The equation of state of the t–J model on the zigzag ladder

Spin-½ electrons move on an infinite one-dimensional lattice, and the operators c are projected so that no site is doubly occupied. The bonds are of two types:
  α (first neighbours): j–(j+1), with t = 1
  β (second neighbours): j–(j+2), with t = −1
Each site has four bonds.

  H = Σ_bonds [−t T_ij + J(S_i·S_j − (1/4) n_i n_j)],

with T_ij = Σ_σ (c†_iσ c_jσ + h.c.), n_i = n_i↑ + n_i↓ and S_i the spin at i. Here J = 0.3. Let e(n) be the ground-state energy per site at n electrons per site. What do bounds on it prove about the chemical potential, the charge gap at n = 1/2 and phase separation?

Bounds are rounded outwards (lower ones down, upper ones up), the lines' intercepts down and trial values Φ up; a tiny safety margin can shift even round values. Percentages come from the printed numbers.

Lower bounds come from Anderson's argument. In a symmetry-averaged state equivalent terms have equal means, so one cell of H − μ Σ n_i has the same mean as any cluster operator h with the same total coefficient for each type of term. That mean is at least the lowest level of h over all particle numbers. The coefficients are optimized on the sites 0 1 2 3 4, and then on 0 1 2 3 4 5 6 7 8 9, there with T_ij and S_i·S_j allowed on further pairs, in 14 s a point. Upper bounds are from matrix-product states of bond dimension up to 56. The gap between the two is given relative to the energy that the upper bound gains over uncorrelated sites, filled at random.

At n = 1/2, with sites numbered from 1 as listed, the coefficients on five sites, at μ = −0.36, round to
  h = −0.34(T_12 + T_45)/2 − 0.66(T_23 + T_34)/2 + 0.72(T_13 + T_35)/2 + 0.28 T_24 − 0.1(S_1·S_2 + S_4·S_5)/2 + 0.4(S_2·S_3 + S_3·S_4)/2 + 0.37(S_1·S_3 + S_3·S_5)/2 − 0.07 S_2·S_4 − 0.13(n_1 n_2 + n_4 n_5)/2 + 0.055(n_2 n_3 + n_3 n_4)/2 + 0.165(n_1 n_3 + n_3 n_5)/2 − 0.24 n_2 n_4 − 0.02(n_1 + n_5)/2 + 0.33(n_2 + n_4)/2 + 0.05 n_3.
With 0, 1, 2, … electrons the lowest levels are about 0.00, −0.54, −0.761, −0.762, −0.761, −0.12. The proved minimum gives e ≥ −0.7624 − 0.36 × 0.5 = −0.9424. A separate certificate, not shown, has less rounded coefficients, and its own minimum over all particle numbers gives −0.9405.

The table's other lower bounds, including all those on 10 sites, come from separate certificates that are not shown. Unless stated otherwise, what follows uses the better lower bound in each row. Each certificate holds at every density, as a line of slope μ below e(n).
n | lower bound, 5 sites | lower bound, 10 sites | upper bound | uncorrelated sites | gap | the better bound's line
1/5 | −0.4501 | −0.4474 | −0.4255 | −0.0060 | 5.2% | −0.071 − 1.882n
1/4 | −0.5626 | −0.5370 | −0.5162 | −0.0094 | 4.1% | −0.101 − 1.744n
1/3 | −0.7501 | −0.6757 | −0.6484 | −0.0167 | 4.3% | −0.1517 − 1.572n
2/5 | −0.8945 | −0.7731 | −0.7329 | −0.0240 | 5.7% | −0.3079 − 1.163n
1/2 | −0.9405 | −0.8518 | −0.8166 | −0.0375 | 4.5% | −0.5598 − 0.584n
3/5 | −0.9618 | −0.8888 | −0.8503 | −0.0540 | 4.8% | −0.869 − 0.033n
2/3 | −0.9553 | −0.8819 | −0.8517 | −0.0667 | 3.8% | −1.0233 + 0.212n
3/4 | −0.9169 | −0.8306 | −0.8052 | −0.0844 | 3.5% | −1.5851 + 1.006n
4/5 | −0.8729 | −0.7694 | −0.7405 | −0.0960 | 4.5% | −2.075 + 1.632n
Exactly, e(0) = 0.

Since e is convex, its slopes on either side of n lie between those of any chords to a lower and a higher density. The best chords give:
  n = 1/5: μ ≥ (−0.4474 − 0)/0.2 ≥ −2.24 and μ ≤ (−0.6484 + 0.4474)/(2/15) ≤ −1.50
  n = 1/4: μ ≥ (−0.5370 − 0)/0.25 ≥ −2.15 and μ ≤ (−0.6484 + 0.5370)/(1/12) ≤ −1.33
  n = 1/3: μ ≥ (−0.6757 + 0.4255)/(2/15) ≥ −1.88 and μ ≤ (−0.7329 + 0.6757)/(1/15) ≤ −0.85
  n = 2/5: μ ≥ (−0.7731 + 0.5162)/0.15 ≥ −1.72 and μ ≤ (−0.8166 + 0.7731)/0.1 ≤ −0.43
  n = 1/2: μ ≥ (−0.8518 + 0.7329)/0.1 ≥ −1.19 and μ ≤ (−0.8517 + 0.8518)/(1/6) ≤ 0.01
  n = 3/5: μ ≥ (−0.8888 + 0.8166)/0.1 ≥ −0.73 and μ ≤ (−0.8517 + 0.8888)/(1/15) ≤ 0.56
  n = 2/3: μ ≥ (−0.8819 + 0.8166)/(1/6) ≥ −0.40 and μ ≤ (−0.8052 + 0.8819)/(1/12) ≤ 0.93
  n = 3/4: μ ≥ (−0.8306 + 0.8517)/(1/12) ≥ 0.25 and μ ≤ (−0.7405 + 0.8306)/0.05 ≤ 1.81
  n = 4/5: μ ≥ (−0.7694 + 0.8052)/0.05 ≥ 0.71
The charge gap at n = 1/2, the jump of the slope, is at most 0.01 + 1.19 = 1.2. Chords cannot show that it is positive.

If two densities coexist, e is linear between them. That rules out these pairs, and any that enclose them:
  0 and 1/3: mixed with weights 2/5 and 3/5, they have energy at least −0.4055, but e(1/5) ≤ −0.4255;
  1/4 and 1/2: mixed with weights 2/5 and 3/5, they have energy at least −0.7259, but e(2/5) ≤ −0.7329;
  1/3 and 3/5: mixed with weights 3/8 and 5/8, they have energy at least −0.8089, but e(1/2) ≤ −0.8166;
  2/5 and 2/3: mixed with weights 5/8 and 3/8, they have energy at least −0.8139, but e(1/2) ≤ −0.8166;
  1/2 and 3/4: mixed with weights 1/3 and 2/3, they have energy at least −0.8377, but e(2/3) ≤ −0.8517;
  3/5 and 4/5: mixed with weights 1/4 and 3/4, they have energy at least −0.7993, but e(3/4) ≤ −0.8052.

At a given μ the density minimizes e − μn. A line a + sn and a trial value Φ of e − μn then require a + (s − μ)n ≤ Φ.
  At μ = −1.2 the state with n = 2/5 reaches −0.2529, so n ≥ (−0.2529 + 0.1010)/(−1.744 + 1.2) ≥ 0.27 and n ≤ (−0.2529 + 0.5598)/(−0.584 + 1.2) ≤ 0.50.
  At μ = −0.5 the state with n = 1/2 reaches −0.5666, so n ≥ (−0.5666 + 0.3079)/(−1.163 + 0.5) ≥ 0.39 and n ≤ (−0.5666 + 1.0233)/(0.212 + 0.5) ≤ 0.65.
  At μ = 0.2 the state with n = 2/3 reaches −0.9850, so n ≥ (−0.9850 + 0.5598)/(−0.584 − 0.2) ≥ 0.54 and n ≤ (−0.9850 + 1.5851)/(1.006 − 0.2) ≤ 0.75.
  At μ = 0.9 the state with n = 3/4 reaches −1.4802, so n ≥ (−1.4802 + 1.0233)/(0.212 − 0.9) ≥ 0.66 and n ≤ (−1.4802 + 2.0750)/(1.632 − 0.9) ≤ 0.82.